Two unequal rooms joined by two doors

The hard box 0 < x < 4, 0 < y < 5 has a thin hard wall at x = 3, open for 1 < y < 2 and 3 < y < 4. Bound the lowest levels of the continuum −∇².

Bounds, including those on the lowest level's shift, are rounded outwards (lower ones down, upper ones up). Gaps, percentages and the shift come from the printed numbers.

Without the wall, the first levels are 41π²/400 = 1.012 and 89π²/400 = 2.196. With the doors shut, the first is 34π²/225 = 1.491407. At energy E, the mode sin qy with q = mπ/5 has κ = √(q² − E), and with unit value at the wall and zero at both ends, its slope drops there by D = κ(coth 3κ + coth κ).

Weinstein's method lowers the levels by relaxing ψ = 0 on the wall to the single condition ∫gψ dy = 0. Take g = 2 on (0, 0.75), 9 on (0.75, 1), 12 on (2, 2.25), 6 on (2.25, 2.75), 12 on (2.75, 3), 9 on (4, 4.25) and 2 on (4.25, 5), so that G = ∫g sin qy dy = [2 + 7 cos(3q/4) − 9 cos(q) + 12 cos(2q) − 6 cos(9q/4) + 6 cos(11q/4) − 12 cos(3q) + 9 cos(4q) − 7 cos(17q/4) − 2 cos(5q)]/q. At E = 1.4:

m | κ | D | G | G²/D ≤
1 | 1.002605i | −6.810 | 11.859 | −20.65
3 | 1.4673 | 3.100 | −1.176 | 0.45
5 | 2.9103 | 5.838 | 8.790 | 13.24
7 | 4.236 | 8.474 | −2.953 | 1.03
9 | 5.530 | 11.06 | −3.776 | 1.29
11 | 6.809 | 13.62 | 2.179 | 0.35
13 | 8.082 | 16.16 | −0.823 | 0.05
15 | 9.350 | 18.70 | 6.831 | 2.50
17 | 10.616 | 21.23 | −1.638 | 0.13
19 | 11.88 | 23.76 | −1.151 | 0.06

The modes that the table skips have G = 0. The later terms add at most 0.92, for a total of at most −0.63. A negative total means that the constraint removes the one level below E, so λ₁ ≥ 1.4. From above, let ψ solve −∇²ψ = Eψ in each room. Across the doors it is piecewise linear, with 0 at the ends and 1 at 1.5 and 1 at 3.5. Its transform is F = [−2 sin(q) + 4 sin(3q/2) − 2 sin(2q) − 2 sin(3q) + 4 sin(7q/2) − 2 sin(4q)]/q². At E = 1.44:

m | κ | D | F | F²D ≤
1 | 1.022358i | −13.069 | 0.8024 | −8.414
3 | 1.454 | 3.076 | 0.287 | 0.254
5 | 2.903 | 5.824 | −0.8106 | 3.827
7 | 4.2314 | 8.465 | 0.203 | 0.349
9 | 5.526 | 11.05 | 0.3949 | 1.724
11 | 6.8065 | 13.613 | −0.26435 | 0.952
13 | 8.080 | 16.16 | −0.0588 | 0.056
15 | 9.348 | 18.70 | 0.090 | 0.152
17 | 10.614 | 21.23 | −0.009 | 0.002
19 | 11.88 | 23.76 | −0.002 | 0.001

The modes that the table skips have F = 0. The later terms add at most 0.210, for a total of at most −0.887. This has the sign of ∫|∇ψ|² − Eψ², so λ₁ ≤ 1.44. With several functions of each kind the sums become matrices, whose negative eigenvalues count the levels. The first row below starts afresh, with a constant g on each piece of wall and a single hat function in each door, and later rows subdivide these, most finely near the wall's tips.

functions g, ψ | λ₁ | λ₂ | λ₃ | λ₄ | λ₁'s gap/shift | time
3, 2 | 1.383 to 1.435 | 2.43 to 2.60 | 4.11 to 4.47 | 4.624 to 4.657 | 66% | 0.1 s
10, 6 | 1.403 to 1.423 | 2.543 to 2.574 | 4.27 to 4.40 | 4.639 to 4.648 | 25% | 0.2 s
20, 14 | 1.4098 to 1.4147 | 2.554 to 2.563 | 4.316 to 4.347 | 4.641 to 4.644 | 6.2% | 0.3 s
44, 34 | 1.41199 to 1.41236 | 2.558 to 2.559 | 4.329 to 4.333 | 4.642 to 4.643 | 0.47% | 0.6 s

The shift of λ₁ from the shut room is 0.07904 to 0.07942, and the table divides by the first. That is 16% of what removing the wall would give, with 40% of it open.